Blume–Capel model on the Shastry–Sutherland lattice, with J₁, J₂, J₃, J₄, J₅ and D

The infinite Shastry–Sutherland lattice has sites (1,−2), (−2,−1), (2,1), (−1,2), repeated with periods (6,0) and (0,6), with metric R² = x² + y². Each site has a spin S = 0 or ±1, and H = Σ J SᵢSⱼ + Σ D Sᵢ², counting each pair once, with couplings labelled by symmetry class.

class | R² | example | pairs per site
1 | 8 | (4,−1) to (2,1) | 1/2
2 | 10 | (2,1) to (−1,2) | 2
3 | 20 | (−2,−1) to (2,1) | 1
4 | 32 | (1,−2) to (5,2) | 1/2
5 | 34 | (1,−2) to (−4,1) | 2

Bound the ground-state energy per site, E₀, for (J₁, J₂, J₃, J₄, J₅, D) = (3, −3, 2, 1, 1, 4), (3, 2, −1, −1, −1, 1), (5, 1, 1, −2, 1, 1) and (4, 2, 2, 3, −4, 1).

With spatial averages Q = ⟨S²⟩ and C = ⟨SᵢSⱼ⟩, the energy per site is E = (1/2)J₁C₁ + 2J₂C₂ + J₃C₃ + (1/2)J₄C₄ + 2J₅C₅ + DQ. An inequality that holds in every state of a small cluster can be averaged over all the cluster's symmetry images. That makes it a linear constraint on these moments in any configuration, periodic or not. Below, a, b, c, … are the values on a cluster's sites, in order, and brackets give the classes of their pairs. Each step adds a constraint that the last optimum violates, and minimizes E again. The steps were picked from a wider search, with the final certificate known.

For (3, −3, 2, 1, 1, 4), E = 4Q + (3/2)C₁ − 6C₂ + 2C₃ + (1/2)C₄ + 2C₅. Term by term, E ≥ −12 at the moments (Q, C₁, C₂, C₃, C₄, C₅) = (0, −1, 1, −1, −1, −1).
On the pair a (2,1), b (−1,2) [in class 2], the integer N = a−b has ⟨N⟩ = 0 and ⟨N²⟩ = 2Q − 2C₂, so N(N−1) ≥ 0 gives L₁ = Q − C₂ ≥ 0. It was −1 at the last optimum; now linear programming gives E ≥ −8 at (1, −1, 1, −1, −1, −1).
On the right triangle a (1,−2), b (2,1), c (−1,2) [ab, bc in class 2; ac in 3], (2b−a−c)(2b−a−c−1) ≥ 0 gives L₂ = 3Q − 4C₂ + C₃ ≥ 0. It was −2; now E ≥ −5 at (1, −1, 1/2, −1, −1, −1).
On (4,−1), (−1,2), (1,4) [bc in 1; ab, ac in 5], ab + ac + bc ≥ −1 in all 3³ states, so L₃ = 1 + C₁ + 2C₅ ≥ 0. It was −2; now E ≥ −3 at (1, −1, 1/2, −1, −1, 0).
On the square a (1,−2), b (−2,−1), c (2,1), d (−1,2) [ab, ac, bd, cd in 2; ad, bc in 3], N = b+c−a−d has ⟨N⟩ = 0 and ⟨N²⟩ = 4Q − 8C₂ + 4C₃, so N(N−1) ≥ 0 gives L₄ = Q − 2C₂ + C₃ ≥ 0. It was −1; now E ≥ −2 at (0, −1, 0, 0, −1, 0).
On the sites of L₃, b² + c² + ab + ac + 2bc ≥ 0 in all 3³ states, so L₅ = Q + C₁ + C₅ ≥ 0. It was −1, but (1, −1, 1, 1, −1, 0) still reaches −2.
On the rhombus a (1,−2), b (4,−1), c (2,1), d (5,2) [bc in 1; ab, ac, bd, cd in 2; ad in 4], N = b+c−a−d has ⟨N⟩ = 0 and ⟨N²⟩ = 4Q + 2C₁ − 8C₂ + 2C₄, so N(N−1) ≥ 0 gives L₆ = 2Q + C₁ − 4C₂ + C₄ ≥ 0. It was −4; now E ≥ −1 at (0, 1, 0, 0, −1, −1).
On the sites of L₃, 2a² + b² + c² + 3ab + 3ac + 2bc ≥ 0 in all 3³ states, so L₇ = 2Q + C₁ + 3C₅ ≥ 0. It was −2; now E ≥ −1/3 at (2/3, −1/3, 1/2, 1/3, 1, −1/3).
The certificate is E + 1/3 = (1/3)L₃ + 2L₄ + (1/3)L₅ + (1/2)L₆ + (1/3)L₇, in which no term is negative. From above, a search of periodic cells suggests S = −1 where y ≡ 1, 2 mod 9; S = +1 for 4, 5; otherwise S = 0 (12-site cell). Per cell SᵢSⱼ sums to −2 over 6, 4 over 24, −4 over 12, −2 over 6 and −8 over 24 pairs, and the moments are (2/3, −1/3, 1/6, −1/3, −1/3, −1/3), so E₀ = −1/3.
Relative to the ordering energy (a uniformly random configuration’s energy minus this one’s), 8/3 + 1/3 = 3, the gap went 389%, 256%, 156%, 89%, 56%, 56%, 22%, 0, and dropping one constraint reopens it to 5.6% (L₃), 56% (L₄), 5.6% (L₅), 56% (L₆) or 22% (L₇). The simpler choice of S = 0 everywhere has moments (0, 0, 0, 0, 0, 0), so the certificate's nonzero term is L₃ = 1, and it lies (1/3)·1 = 1/3 above the lower bound.

For (3, 2, −1, −1, −1, 1), E = Q + (3/2)C₁ + 4C₂ − C₃ − (1/2)C₄ − 2C₅. With L₁ to L₇, E ≥ −9 at (0, −1, −1, 1, 1, 1).
On (1,−2), (−4,1) [in class 5], (b−a)(b−a−1) ≥ 0 gives L₈ = Q − C₅ ≥ 0. It was −1; now E ≥ −8 at (1, −1, −1, 1, 1, 1).
On (−2,−1), (2,1), (1,4) [bc in 2; ab in 3; ac in 5], (b+c−2a)(b+c−2a−1) ≥ 0 gives L₉ = 3Q + C₂ − 2C₃ − 2C₅ ≥ 0. It was −2; now E ≥ −7 at (1, −1, −1, 0, 1, 1).
On the sites of L₃, (b+c−2a)(b+c−2a−1) ≥ 0 gives L₁₀ = 3Q + C₁ − 4C₅ ≥ 0. It was −2; now E ≥ −13/2 at (1, −1, −1, 1/2, 1, 1/2).
On (2,1), (−1,2), (1,4) [bc in 1; ab, ac in 2], ab + ac + bc ≥ −1 in all 3³ states, so L₁₁ = 1 + C₁ + 2C₂ ≥ 0. It was −2; now E ≥ −4 at (1, 1, −1, 0, 1, 1).
On the sites of L₉, −ab − ac + bc ≥ −1 in all 3³ states, so L₁₂ = 1 + C₂ − C₃ − C₅ ≥ 0. It was −1; now E ≥ −3 at (1/3, 1, −1, −1/3, 1, 1/3).
On (1,−2), (5,2) [in class 4], (a−b)(a−b−1) ≥ 0 gives L₁₃ = Q − C₄ ≥ 0. It was −2/3, but (1, 1, −1, −1, 1, 1) still reaches −3.
On a (4,−1), b (2,1), c (−1,2), d (1,4) [ab, cd in 1; bc, bd in 2; ac, ad in 5], a² + c² + d² − ab − 2ac − 2ad + bc + bd + 2cd ≥ 0 in all 3⁴ states, so L₁₄ = 3Q + C₁ + 2C₂ − 4C₅ ≥ 0. It was −2; now E ≥ −5/2 at (1, −1, 0, 1/2, 1, 1/2).
The certificate is E + 5/2 = (5/4)L₁₁ + L₁₂ + (1/4)L₁₃ + (1/4)L₁₄ + (1/4)(1 − C₄). Take S = −1 where x − y ≡ 1, 3 mod 8; otherwise S = +1 (16-site cell). Per cell SᵢSⱼ sums to 0 over 8, −16 over 32, 0 over 16, 8 over 8 and 16 over 32 pairs, and the moments are (1, 0, −1/2, 0, 1, 1/2), so E₀ = −5/2.
Relative to the ordering energy, 2/3 + 5/2 = 19/6, the gap went 205%, 174%, 142%, 126%, 47%, 16%, 16%, 0, and dropping one constraint reopens it to 79% (L₁₁), 32% (L₁₂), 5.3% (L₁₃) or 16% (L₁₄). The simpler choice of S = −1 where y ≡ 1, 5 mod 9; S = +1 for 2, 7; otherwise S = 0 (12-site cell) has moments (2/3, −1/3, −1/3, 1/6, 2/3, 1/6), so the certificate's nonzero terms are L₁₂ = 1/3, L₁₄ = 1/3 and 1 − C₄ = 1/3, and it lies 1/3 + (1/4)·(1/3) + (1/4)·(1/3) = 1/2 above the lower bound.

For (5, 1, 1, −2, 1, 1), E = Q + (5/2)C₁ + 2C₂ + C₃ − C₄ + 2C₅. With L₁ to L₁₄, E ≥ −7/2 at (1, −1, 0, −1, 1, 0).
On a (1,−2), b (−1,2), c (5,2), d (1,4) [bd in 1; ab, cd in 3; ac in 4], a² + c² + ab − 2ac + bd + cd ≥ −1 in all 3⁴ states, so L₁₅ = 1 + 2Q + C₁ + 2C₃ − 2C₄ ≥ 0. It was −2; now E ≥ −5/2 at (2/3, −1/3, −1/3, −1, 0, −1/3).
The certificate is E + 5/2 = L₃ + L₁₁ + (1/2)L₁₅. Take S = −1 where y ≡ 0, 1 mod 4; otherwise S = +1 (8-site cell). Per cell SᵢSⱼ sums to −4 over 4, 0 over 16, 0 over 8, 4 over 4 and 0 over 16 pairs, and the moments are (1, −1, 0, 0, 1, 0), so E₀ = −5/2.
Relative to the ordering energy, 2/3 + 5/2 = 19/6, the gap went 32%, 0, and dropping one constraint reopens it to 16% (L₃), 63% (L₁₁) or 32% (L₁₅). The simpler choice of S = −1 where x ≡ 1 mod 3; otherwise S = +1 (4-site cell) has moments (1, −1, 0, −1, −1, 0), so the certificate's nonzero term is L₁₅ = 2, and it lies (1/2)·2 = 1 above the lower bound.

For (4, 2, 2, 3, −4, 1), E = Q + 2C₁ + 4C₂ + 2C₃ + (3/2)C₄ − 8C₅. With L₁ to L₁₅, E ≥ −17/2 at (1, −1, 0, −1, −1, 1/2).
On the sites of L₃, −ab − ac + bc ≥ −1 in all 3³ states, so L₁₆ = 1 + C₁ − 2C₅ ≥ 0. It was −1, but (1, 0, −1/2, −1, −1, 1/2) still reaches −17/2.
On (1,−2), (2,1), (5,2) [ab, bc in 2; ac in 4], ab + ac + bc ≥ −1 in all 3³ states, so L₁₇ = 1 + 2C₂ + C₄ ≥ 0. It was −1, but (1, 1, 0, −1, −1, 1) still reaches −17/2.
On the sites of L₁₄, 2a² − 2ab − 2ac − 2ad + bc + bd + cd ≥ −1 in all 3⁴ states, so L₁₈ = 1 + 2Q − C₁ + 2C₂ − 4C₅ ≥ 0. It was −2; now E ≥ −43/6 at (1, 1/3, 0, −1, −1, 2/3).
On a (1,−2), b (−2,−1), c (4,−1), d (2,1), e (−1,2), f (5,2), add these lines, whose means follow the arrows:
  −cd → −C₁
  ab + ad + be + de − ac → 3C₂
  2ae + bd → 3C₃
  af → C₄
  −ce → −C₅
  ef − bc → 0, in a further class 6, with R² = 36
Over 3⁶ states the least sum is −3, so L₁₉ = 3 − C₁ + 3C₂ + 3C₃ + C₄ − C₅ ≥ 0. It was −2; now E ≥ −83/14 at (5/7, 1/7, 0, −3/7, −1, 4/7).
On the sites of L₁₇, a² + c² + ab + 2ac + bc ≥ 0 in all 3³ states, so L₂₀ = Q + C₂ + C₄ ≥ 0. It was −2/7; now E ≥ −35/6 at (9/11, 1/11, −2/11, −13/33, −7/11, 6/11).
The certificate is E + 35/6 = 3L₁₆ + (1/2)L₁₇ + (1/3)L₁₈ + (2/3)L₁₉ + (1/3)L₂₀. Take S = −1 where y ≡ 1, 4, 11, 14, 16, 17 mod 18; otherwise S = +1 (12-site cell). Per cell SᵢSⱼ sums to 2 over 6, 0 over 24, −4 over 12, −6 over 6 and 16 over 24 pairs, and the moments are (1, 1/3, 0, −1/3, −1, 2/3), so E₀ = −35/6.
Relative to the ordering energy, 2/3 + 35/6 = 13/2, the gap went 41%, 41%, 41%, 21%, 1.5%, 0, and dropping one constraint reopens it to 36% (L₁₆), 3.8% (L₁₇), 10% (L₁₈), 21% (L₁₉) or 1.5% (L₂₀). The simpler choice of S = −1 where y ≡ 1, 4, 8, 11 mod 12; otherwise S = +1 (8-site cell) has moments (1, 0, −1/2, 0, 0, 1/2), so the certificate's nonzero terms are L₁₉ = 1 and L₂₀ = 1/2, and it lies (2/3)·1 + (1/3)·(1/2) = 5/6 above the lower bound.

The searches whose results were kept took 0.6 s.